Second-order bounds on the double occupancy of C2 in 1,4-difluorobenzene

1,4-Difluorobenzene, C₆H₄F₂, has the SMILES Fc1ccc(F)cc1, whose order numbers its heavy atoms. It is held planar, with these (y, z) in Å and their images under y → −y and z → −z: F1 (0, −2.72), C2 (0, −1.37), C3 (1.22, −0.70). Hydrogens lie on the outer bisectors, with C–H = 1.09 Å. Ĥ is the Coulomb Hamiltonian of 10 π electrons (48 more are frozen) in 8 orbitals: π₁² π₂² π₃² π₄² π₅² of Hartree–Fock (RHF) in cc-pVDZ, and the 3 virtual π combinations closest to the STO-3G space. Its rounded integrals define a finite-basis problem, not the continuum one. Energies are in Eh, with totals counted from E(RHF) = −428.431 Eh. The Fock levels are π₁ −0.696 (41% each on F1 and F6), π₂ −0.691 (44% each on F1 and F6), π₃ −0.514, π₄ −0.366, π₅ −0.342 (27% each on C2 and C5), π₆ 0.206, π₇ 0.218 (32% each on C2 and C5) and π₈ 0.438 (17% each on C2 and C5). Percentages are uncertified weights of orbitals on atoms and, below, of vectors in excitations i → a of the RHF determinant (only the largest are listed).

ψ is the lowest of 320 ¹Ag states (in D₂h), and A is the double occupancy of C2, n↑n↓ in its atomic π orbital, averaged over its D₂h images. Operators are projected on these states. Atomic orbitals are the valence STO-3G functions, projected on the active orbitals and Löwdin-orthogonalized. Enclose ⟨A⟩ in ψ with a width quadratic in the error of the trial states φ: the normalized Møller–Plesset wavefunctions through a given order. A sharp floor under the second level may be used. Bounds are rounded outwards. Widths are taken from the printed bounds; other table entries, intermediate steps and diagnostics use unrounded values.

As exceptions, shares of the width and ratios quoted in the text come from the printed numbers. The bound s on the sine of φ's angle to ψ is rounded up.

On the ¹Ag states, verified factorizations give A₋ = 0 ≤ A ≤ A₊ = 1. The second ¹Ag level (29% π₃ → π₇), rounded down, is β = 0.306. A verified Cholesky factorization of Ĥ − β plus a rank-one term proves that only ψ lies below it (this step needs the whole matrix, and is not timed below). Let E and a be the means in φ, r = (Ĥ − E)φ, σ = ‖r‖ and f = (A − a)φ. By Temple and Eckart, the sine of φ's angle to ψ is at most s = σ/√(σ² + (β − E)²).

For x ⊥ φ, subtracting [Ĥ, |x⟩⟨φ| − |φ⟩⟨x|] from A leaves ⟨A⟩ unchanged since ψ is an eigenstate (the hypervirial theorem). In φ, the mean becomes a′ = a − 2⟨r, x⟩ and the spread ρ = ‖f − Kx‖, where K is Ĥ − E projected off φ. Splitting ψ along and across φ then puts ⟨A⟩ between a′ ∓ 2sρ + s²(A∓ − a′ ∓ 2σ‖x‖), and solving Kx ≈ f removes the term linear in s.

Order 4 has E = −0.0679 and σ = 0.01857, so s = 0.01857/√(0.01857² + 0.3739²) ≈ 0.0497. It has a = 0.20186, ‖f‖ = 0.2784 and ⟨r, f⟩ = 0.00136. On f, K has mean 0.74046 and root mean square 0.77654, so the best multiple is x = (0.74046/0.77654²) f = 1.23 f, with ρ = 0.2784×√(1 − (0.74046/0.77654)²) ≈ 0.0839. With x minimizing ρ among m vectors f, Kf, …:
m | ms | ρ | ‖x‖ | a′ | 2sρ | lower | upper
0 | – | 0.278 | 0 | 0.20186 | 0.0276 | 0.173 | 0.232
1 | 0.5 | 0.0839 | 0.342 | 0.19852 | 0.00832 | 0.189 | 0.209
2 | 3 | 0.0325 | 0.401 | 0.19796 | 0.00323 | 0.1942 | 0.2032
4 | 5 | 0.00612 | 0.419 | 0.19782 | 0.000607 | 0.1966 | 0.2005
8 | 7 | 0.000875 | 0.421 | 0.19780 | 8.68×10⁻⁵ | 0.1971 | 0.1999
16 | 10 | 6.27×10⁻⁶ | 0.421 | 0.19781 | 6.22×10⁻⁷ | 0.1972 | 0.1999

At m = 8 the bounds are 0.19780 − 8.68×10⁻⁵ − 0.00246×(0.198 + 0.016) and 0.19780 + 8.68×10⁻⁵ + 0.00246×(0.802 + 0.016). The two terms in ρ are then 6.2% of the width, against 94% at m = 0. The last x is 27% π₃ → π₇, 25% π₅ → π₈ and 14% π₁ → π₇, and its largest contributions to a′ − a are −0.00099 (π₅² → π₇²), −0.00058 (π₃ π₅ → π₇ π₈) and −0.00044 (π₄ π₅ → π₆ π₇).

Diagonalization gives 0.197756, from which these errors are counted. Each row uses the first m within 15% of its best width, and the last column divides its width by 0.0613, the distance from RHF's 0.2591 to the uncertified true 0.1978 (A₋ or A₊ marks a bound no better than that):
φ | dimension | σ | s | error of a | of the last a′ | width at m = 0 | m used | lower | upper | relative width
RHF | 1 | 0.230 | 0.602 | 0.061 | −0.0049 | 0.90 | 4 | 0.02 | 0.59 | 9.3
order 1 | 42 | 0.101 | 0.270 | 0.029 | 0.00055 | 0.39 | 4 | 0.172 | 0.270 | 1.6
order 2 | 246 | 0.0563 | 0.151 | 0.015 | 0.00035 | 0.20 | 8 | 0.192 | 0.218 | 0.42
order 3 | 320 | 0.0327 | 0.0874 | 0.0080 | 0.00014 | 0.12 | 8 | 0.1959 | 0.2044 | 0.14
order 4 | 320 | 0.0186 | 0.0497 | 0.0041 | 5.0×10⁻⁵ | 0.059 | 8 | 0.1971 | 0.1999 | 0.046
order 6 | 320 | 0.00549 | 0.0147 | 0.00096 | 4.1×10⁻⁶ | 0.018 | 16 | 0.19771 | 0.19794 | 0.0038
order 8 | 320 | 0.00139 | 0.00372 | 0.00015 | 1.7×10⁻⁷ | 0.0042 | 16 | 0.197753 | 0.197768 | 0.00024

From order 1 to order 8, s falls 73-fold, the plain width 93-fold and the corrected one 6500-fold. The RHF value, 0.2590825, is first excluded by order 2, and order 8 proves that correlation in this space lowers ⟨A⟩ by 0.061314 to 0.061330.